A spin-4 Bose gas with collision energies 1, 0, 5, 2, 1: bounds for all particle numbers

N bosons of spin f = 4 share one spatial mode, so each has 9 states. With n_F the number of pairs of total spin F = 0, 2, 4, 6, 8,
H = n₀ + 5 n₄ + 2 n₆ + n₈.
Bound the ground-state energy E_N for every N, and the energy per pair e = lim 2E_N/N².

Bounds are rounded outwards (lower ones down, upper ones up), and the certificate's constant and x_F terms down. Gaps and percentages come from the printed numbers, and pair fractions are rounded to sum to 1.

The energy per pair is linear in the fractions x_F of pairs with each F, and any condensate bounds it from above. In one Zeeman state the x_F are squared Clebsch–Gordan coefficients, and the energies are about 1 for |4⟩, 1.467 for |3⟩, 2.513 for |2⟩, 1.715 for |1⟩ and 1.705 for |0⟩. The lowest has x = (0, 0, 0, 0, 1). Among all superpositions of two Zeeman states, the following have the two lowest interior minima. The state √p |1⟩ + √(1 − p) |−1⟩ has at most (5150/3003) p² + (5150/3003) (1 − p)² + 2.2324 p(1 − p), which is at most 1.416 at p = 1/2. The state √p |3⟩ + √(1 − p) |2⟩ has (22/15) p² + (1797/715) (1 − p)² + (12/5) p(1 − p), which is at most 1.422 at p = 0.831. A search over all 9 amplitudes finds nothing below the best of these, so e ≤ 1.000, with x ≈ (0, 0, 0, 0, 1.000).

For k = 1, …, 8, the rank-k multipole's square, N + 2 Σ R_k(F) n_F with the 6j symbol R_k(F) = 9{4 4 F; 4 4 k}, isn't negative. So G_k = Σ R_k(F) x_F ≥ −1/(N − 1), which tends to 0. Minimizing over the x_F under such conditions bounds e from below. Start from e ≥ 0 at x₂ = 1, and each time impose the violated one that gains most. Only the closest runners-up are named, and bounds come from the unrounded minima.
1. G₁ = (−20 x₀ − 17 x₂ − 10 x₄ + x₆ + 16 x₈)/20 is −0.85 there. Imposing G₁ ≥ 0 gives e ≥ 0.515, at x₂ = 16/33 and x₈ = 17/33. In its place, G₃ (which was −0.22) would give 0.460, G₆ (which was −0.51) would give 0.339 and G₄ (which was −0.15) would give 0.129.
2. G₆ = (2860 x₀ − 1469 x₂ + 1030 x₄ + 601 x₆ + 16 x₈)/2860 is −16/65 there. Imposing G₆ ≥ 0 gives e ≥ 0.687, at x₀ ≈ 0.158, x₂ ≈ 0.313 and x₈ ≈ 0.529. In its place, G₄ (which was −0.022) would give 0.535.
3. G₇ = (−1430 x₀ + 364 x₂ + 560 x₄ + 76 x₆ + x₈)/1430 is −0.078 there. Imposing G₇ ≥ 0 gives e ≥ 0.976, at x₀ ≈ 0.007, x₂ ≈ 0.023 and x₈ ≈ 0.970. In its place, G₃ (which was −0.091) would give 0.767.
All 8 now hold. As Σ x_F = 1,
x₀ + 5 x₄ + 2 x₆ + x₈ ≥ 0.976 + 3.746 G₆ + 3.722 G₇ + 1.2173 x₄ + 0.039 x₆,
so for every N, 0.976 N(N − 1) − 7.468 N ≤ 2E_N ≤ N(N − 1). This certificate is rounded.

Unrounded, the best condensate has G₁ ≈ 0.80, G₂ ≈ 0.51, G₃ ≈ 0.25, G₄ ≈ 0.098, G₅ ≈ 0.028, G₆ ≈ 0.0056, G₇ ≈ 0.00070, G₈ ≈ 4.1×10⁻⁵. Its excess of 0.024 over 0.976 comes from the certificate's terms (multiplier times value in the unrounded state), led by 3.746·0.00559 for G₆ (87%) and 3.722·0.000699 for G₇ (11%). The other 2% is rounding.

Any q of the bosons have at least the q-particle ground energy, so that energy per pair also bounds e. It can be taken for the plain H, or after subtracting the best multiples of the G_k.
q | levels | e ≥, plain | e ≥, with G_k | gap | time
2 | 5 | 0.000 | 0.976 | 2.5% | <1 ms
3 | 13 | 0.551 | 0.976 | 2.5% | 0.1 s
4 | 33 | 0.551 | 0.976 | 2.5% | 0.2 s
6 | 151 | 0.820 | 0.983 | 1.7% | 0.2 s
8 | 526 | 0.895 | 0.986 | 1.4% | 0.8 s
Gaps are shares of 89/45 − 1.000, the gain over the mean pair energy. So 0.986 ≤ e ≤ 1.000, with the lower bound from the row q = 8, whose own certificate isn't printed.

At finite N, the bounds on E_N are:
N | ≥ (same certificate) | ≥ (linear program at this N) | ≤ (diagonalization) | ≤ (condensate)
6 | −7.8 | 7.0 | 12.4 | 15.0
8 | −2.6 | 14.9 | 25.1 | 28.0
9 | 1.5 | 19.8 | 33.9 | 36.0
12 | 19.6 | 38.8 | 64.4 | 66.0
16 | 57.3 | 76.0 | 120.0 | 120.0